Cutting planes from counting electrons and coupling spins: 7 electrons in 6 orbitals of Mn(CN)(CO)₄⁺

Mn(CN)(CO)₄⁺, trigonal bipyramidal at the metal. Bond lengths in Å: Mn–C2 1.99. We keep 7 electrons in 6 localized ROHF/6-31G orbitals of the doublet, and freeze the other 86. Filled in the mean field: 1 = σ(Mn–C2), 2 = d(Mn), 3 = d′(Mn). Half filled: 4 = d′′(Mn). Empty: 5 = d′′′(Mn), 6 = σ*(Mn–C2).

H = Σ h_pq E_pq + ½ Σ (pq|rs)(E_pq E_rs − δ_qr E_ps), where E_pq = a_p†a_q + b_p†b_q, and a and b annihilate up and down electrons. Our bounds are for this finite model, defined by these rounded integrals, with h_pq = h_qp, (pq|rs) = (qp|rs) = (rs|pq) and all others zero. Repulsion integrals under 2 were replaced by their mean field. All energies are in millihartree.
h11 = −3133, h22 = −4287, h33 = −4286, h44 = −4302, h55 = −4357, h66 = −2486, h12 = 3, h14 = −13, h16 = −235, h24 = 25, h26 = 1, h35 = 11, h46 = 3
(11|11) = 609, (11|22) = 348, (11|33) = 352, (11|44) = 349, (11|55) = 348, (11|66) = 338, (22|22) = 764, (22|33) = 700, (22|44) = 718, (22|55) = 753, (22|66) = 424, (33|33) = 761, (33|44) = 724, (33|55) = 737, (33|66) = 426, (44|44) = 790, (44|55) = 758, (44|66) = 424, (55|55) = 837, (55|66) = 431, (66|66) = 327
(12|12) = 5, (13|13) = 6, (14|14) = 4, (15|15) = 2, (16|16) = 50, (23|23) = 32, (24|24) = 29, (25|25) = 22, (26|26) = 10, (34|34) = 24, (35|35) = 30, (36|36) = 10, (45|45) = 27, (46|46) = 12, (56|56) = 13
(11|14) = −2, (11|16) = −78, (11|24) = −11, (11|35) = −8, (22|12) = −2, (22|14) = 8, (22|16) = 65, (22|26) = −3, (22|35) = −6, (22|46) = 6, (33|16) = 65, (33|24) = −2, (33|46) = −6, (44|12) = 4, (44|14) = 2, (44|16) = 65, (44|26) = 4, (44|35) = 16, (44|46) = −2, (55|12) = −2, (55|14) = 6, (55|16) = 67, (55|24) = 13, (55|26) = −4, (55|46) = 2, (66|16) = 6, (66|24) = −5, (66|35) = −2
(12|14) = −2, (12|26) = 4, (12|35) = 3, (13|23) = 3, (13|25) = 2, (13|34) = 2, (13|36) = 5, (13|45) = −4, (14|16) = 2, (14|46) = 5, (15|23) = −3, (15|56) = 5, (23|25) = 4, (23|36) = 3, (23|45) = −7, (23|56) = −6, (24|26) = −4, (24|46) = −2, (25|34) = 6, (25|36) = 4, (25|45) = −7, (26|35) = 5, (26|46) = 2, (34|36) = 4, (34|45) = −7, (34|56) = 3, (36|45) = −4

How far can a lower bound on the energy E of the lowest doublet be raised by linear inequalities that can be derived by hand, with no new matrix conditions? The variational 2-RDM (two-electron reduced density matrix) lower bound, or bootstrap, is a semidefinite program. Its unknowns are the one- and two-body moments (expectation values), and it minimizes ⟨H⟩ under conditions that the true state meets. The moments that it finds, the minimizer, need not be those of any state. They can be taken real, and averaged over spin rotations and the changes of orbitals' signs that leave H unchanged. For an open shell, averaging over rotations makes the program smaller but the bound weaker. We start with the sum rules ⟨N⟩ = 7, ⟨E_pq N⟩ = 7⟨E_pq⟩ and ⟨S²⟩ = ¾, and with ⟨O†O⟩ ≥ 0 for every O that removes two electrons (the P condition), adds two (Q) or moves one (G). At each step we try several further conditions, and keep the cheapest that gains at least three quarters as much as the best.

For orbital 1, say, n1 = E11, m1 = 2 − n1, q1 = n1 − 1, S1 is its spin, and z1, s1 and d1 project on zero, single and double occupation. A configuration lists the number of electrons in each orbital. The upper bound comes from a trial state, here the lowest doublet eigenvector, at −16550.154. Its main configurations, with their weights rounded down, are 222100 95.4%, 220120 1.4%, 221110 1.2%, 202120 0.87%, 212200 0.50%, 211210 0.24%. Numbers are computed in floating point unless they are called proved. Proved bounds are rounded outwards. Unproved energies and gains can be off by 1 in their last digit, as we round them so that they add up. Working uses the printed numbers, an expectation value given without working uses the unrounded moments, and a 0 may be a small number rounded.

Step 1. P, Q and G give −16552.294, which leaves a gap of 2.140. We show a few of the moments, rounded, in units of 10⁻⁴. We mostly pick ones that differ a lot from the trial state's, or that a test below depends on.
moment | meaning | trial state | minimizer
m1n6 | holes in σ(Mn–C2) times electrons in σ*(Mn–C2) | 35 | 64
m2m3 | holes in d(Mn) times holes in d′(Mn) | 30 | 271
n5n6 | electrons in d′′′(Mn) times electrons in σ*(Mn–C2) | 2 | 60
S1·S4 | spin correlation of σ(Mn–C2) and d′′(Mn) | −1 | −15
S4·S5 | spin correlation of d′′(Mn) and d′′′(Mn) | −67 | −10
E53² | a pair from d′(Mn) to d′′′(Mn) | −2381 | −2812
E54² | a pair from d′′(Mn) to d′′′(Mn) | −31 | −154
Against the trial state, the minimizer changes the terms of H that move no electrons by +2.43. Among the others, it saves most on moving a pair from d′(Mn) to d′′′(Mn) (−1.29), then a pair from σ(Mn–C2) to σ*(Mn–C2) (−0.91).

To find the numbered tests, we scan thousands of simple inequalities at the minimizer, and pick a few that it breaks, favouring short ones with a large estimated gain.

(1) An odd number of electrons in σ(Mn–C2), d′′′(Mn) and σ*(Mn–C2) leaves a net spin. With Y = m1 + n5 − n6 − 1 and T = S1 + S5 + S6, Y + 2Tz is odd, so its square is at least 1, and averaging over rotations gives 3Y² + 4T² ≥ 3.
⟨Y²⟩ = ⟨1 − m1 − n5 + 3 n6 + 2 z1 + 2 d5 + 2 d6 + 2 m1n5 − 2 m1n6 − 2 n5n6⟩ = 10000 − 33 − 777 + 3(36) + 2(15) + 2(344) + 2(17) + 2(4) − 2(64) − 2(60) = 9810
⟨T²⟩ = ⟨¾ s1 + ¾ s5 + ¾ s6 + 2 S1·S5 + 2 S1·S6 + 2 S5·S6⟩ = ¾(3) + ¾(88) + ¾(1) + 2(−1) + 2(0) + 2(−1) = 65
⟨3Y² + 4T² − 3⟩ = 3(9810) + 4(65) − 30000 = −310, which is impossible. The trial state gives 33.

(2) W = 2 S1·S4 + S1·S2 vanishes unless σ(Mn–C2) has an unpaired electron. If only orbital 4 has one too, W ≥ −3/2, and if only 2 has, W ≥ −¾. If both have, W is ¾ in the quartet and −¾ ± ½√3 in the doublets. So, rounding down, W ≥ −(13/8) s1.
⟨(13/8) s1 + 2 S1·S4 + S1·S2⟩ = (13/8)(3) + 2(−15) + (−8) ≈ −33, which is impossible. The trial state gives 0.7.

(3) An orbital that is empty or doubly occupied acts as a spin ½ (Anderson's pseudospin), which adding a pair flips. W = ¼[(n4 − 1)(n5 − 1) − (E45² + E54²)] is a product of the pseudospins of d′′(Mn) and d′′′(Mn). It is ¼ or −¾ if neither is singly occupied, and otherwise 0. So W ≤ ¼(1 − s4).
⟨¼(1 − s4) − W⟩ = ⟨¼ + ¼ q4 − ¼ s4 − ¼ q4n5 + ½ E54²⟩ = 2500 + ¼(117) − ¼(9874) − ¼(191) + ½(−154) = −64, which is impossible. The trial state gives 18.7. Mixing in 64/82.7 ≈ 77% of the trial state would repair it, so alone it can close at most that much of the gap.

A triangle inequality says that the probabilities of an occupation pattern on three spin orbitals and of its opposite have a nonnegative sum.
A condition's cost is its number of Lagrange multipliers: one for an equation or inequality, and r(r + 1)/2 for each spin block with r rows, which makes 2034 for P, Q and G. Its gain is the rise in the bound when we add it and solve again.
condition | cost | gain
(1) alone | 1 | 0.168
(2) alone | 1 | 0.048
(3) alone | 1 | 0.143
(1), (2) and (3) | 3 | 0.350
(3) for every choice of orbitals | 30 | 0.143
(1) for every choice of orbitals | 60 | 0.200
(2) for every choice of orbitals | 120 | 0.102
all triangle inequalities | 440 | 0.258
We keep (1), (2) and (3), and the gap falls to 1.790.

Step 2. The unit is now 10⁻⁵.
moment | meaning | trial state | minimizer
d6 | σ*(Mn–C2) doubly occupied | 91 | 152
S1·S5 | spin correlation of σ(Mn–C2) and d′′′(Mn) | 0 | 54
S2·S4 | spin correlation of d(Mn) and d′′(Mn) | −1 | 214
S4·S5 | spin correlation of d′′(Mn) and d′′′(Mn) | −665 | 72
E53² | a pair from d′(Mn) to d′′′(Mn) | −23810 | −27237

(4) While d(Mn) holds one electron, the other orbitals have spin 0 or 1, to make ½ in all. Then S2·S = ½(S² + S2² − (S − S2)²) is ¾ or −¼. So S2·S ≤ ¾ s2.
⟨S2·S⟩ = ⟨¾ s2 + S1·S2 + S2·S3 + S2·S4 + S2·S5 + S2·S6⟩ = ¾(811) + (−14) + 186 + 214 + 5 + (−24) ≈ 975
⟨¾ s2 − S2·S⟩ = ¾(811) − 975 ≈ −367, which is impossible. The trial state gives 44.

(5) The spin of d′′′(Mn) can couple to σ(Mn–C2) only while that holds one electron, and S1·S5 is −¾ in a singlet and ¼ in a triplet. So S1·S5 ≤ ¼ s1.
⟨¼ s1 − S1·S5⟩ = ¼(39) − 54 ≈ −44, which is impossible. The trial state gives 3.5.

(6) The spin of σ*(Mn–C2) can't pair fully with d(Mn), d′(Mn) and d′′(Mn) at once. They have spin j ≤ 3/2, and its product with a spin ½ is at least −(j + 1)/2. So S6·(S2 + S3 + S4) ≥ −(5/4) s6.
⟨(5/4) s6 + S2·S6 + S3·S6 + S4·S6⟩ = (5/4)(8) + (−24) + (−33) + (−32) = −79, which is impossible. The trial state gives 28.4. So alone it can close at most 79/107.4 ≈ 74% of the gap.

condition | cost | gain
(4) alone | 1 | 0.031
(5) alone | 1 | 0.011
(6) alone | 1 | 0.032
(4), (5) and (6) | 3 | 0.078
(4) for every choice of orbitals | 6 | 0.035
(5) for every choice of orbitals | 30 | 0.016
all triangle inequalities | 440 | 0.071
We keep (4), (5) and (6), and the gap falls to 1.712.

Step 3. The unit is now 10⁻⁴.
moment | meaning | trial state | minimizer
s4 | d′′(Mn) singly occupied | 9916 | 9776
m1n6 | holes in σ(Mn–C2) times electrons in σ*(Mn–C2) | 35 | 57
m2n6 | holes in d(Mn) times electrons in σ*(Mn–C2) | 3 | 29
S4·S5 | spin correlation of d′′(Mn) and d′′′(Mn) | −67 | 17
E53² | a pair from d′(Mn) to d′′′(Mn) | −2381 | −2690

(7) An odd number of electrons in σ(Mn–C2), d(Mn) and σ*(Mn–C2) leaves a net spin. With Y = m1 + m2 − n6 − 1 and T = S1 + S2 + S6, Y + 2Tz is odd, so 3Y² + 4T² ≥ 3.
⟨Y²⟩ = ⟨1 − m1 − m2 + 3 n6 + 2 z1 + 2 z2 + 2 d6 + 2 m1m2 − 2 m1n6 − 2 m2n6⟩ = 10000 − 29 − 365 + 3(31) + 2(13) + 2(135) + 2(15) + 2(17) − 2(57) − 2(29) = 9887
⟨T²⟩ = ⟨¾ s1 + ¾ s2 + ¾ s6 + 2 S1·S2 + 2 S1·S6 + 2 S2·S6⟩ = ¾(4) + ¾(95) + ¾(1) + 2(−4) + 2(0) + 2(0) = 67
⟨3Y² + 4T² − 3⟩ = 3(9887) + 4(67) − 30000 = −71, which is impossible. The trial state gives 25.2. So alone it can close at most 71/96.2 ≈ 74% of the gap.

condition | cost | gain
(7) alone | 1 | 0.010
(7) for every choice of orbitals | 20 | 0.017
all triangle inequalities | 440 | 0.028
We keep all triangle inequalities, and the gap falls to 1.684.

One more scan finds no promising inequality that differs much from the earlier tests, so we stop.

Erdahl's T1 condition is ⟨O†O + OO†⟩ ≥ 0 for any sum O of products of three annihilators. The three-body terms cancel. T2 is like T1, but for products of a creator followed by two annihilators. T2′ extends T2 by letting each of its two squares add its own single annihilators, on any of the same orbitals, to O.
These three additions cost 446, and close 21% of the gap. Leaving out each addition in turn would lose 0.140, 0.035 and 0.028. For comparison, P, Q and G would leave 0.869 with all of T1 at a cost of 2695, or 0.107 with all of T2′ at a cost of 30201. On top of all of T2′, our inequalities would add next to nothing.

For the member of the multiplet with Sz = S, which S₊ annihilates, instead of the average over rotations, P, Q and G alone would cost 5772 and leave an energy gap of 0.726.

For the conditions that we kept, the Lagrange multipliers write H as a constant plus terms with nonnegative expectation values (a sum-of-squares certificate, too long to print). Rounding them and the trial state, checking in exact arithmetic and rounding the result outwards proves −16551.838 ≤ E ≤ −16550.153.
Evaluating the certificate in the trial state shows where the remaining gap is, rounded so as to add up: 0.084 in P, 0.309 in Q, 1.129 in G, 0.068 in (1), (2) and (3), 0.022 in (4), (5) and (6) and 0.072 in all triangle inequalities.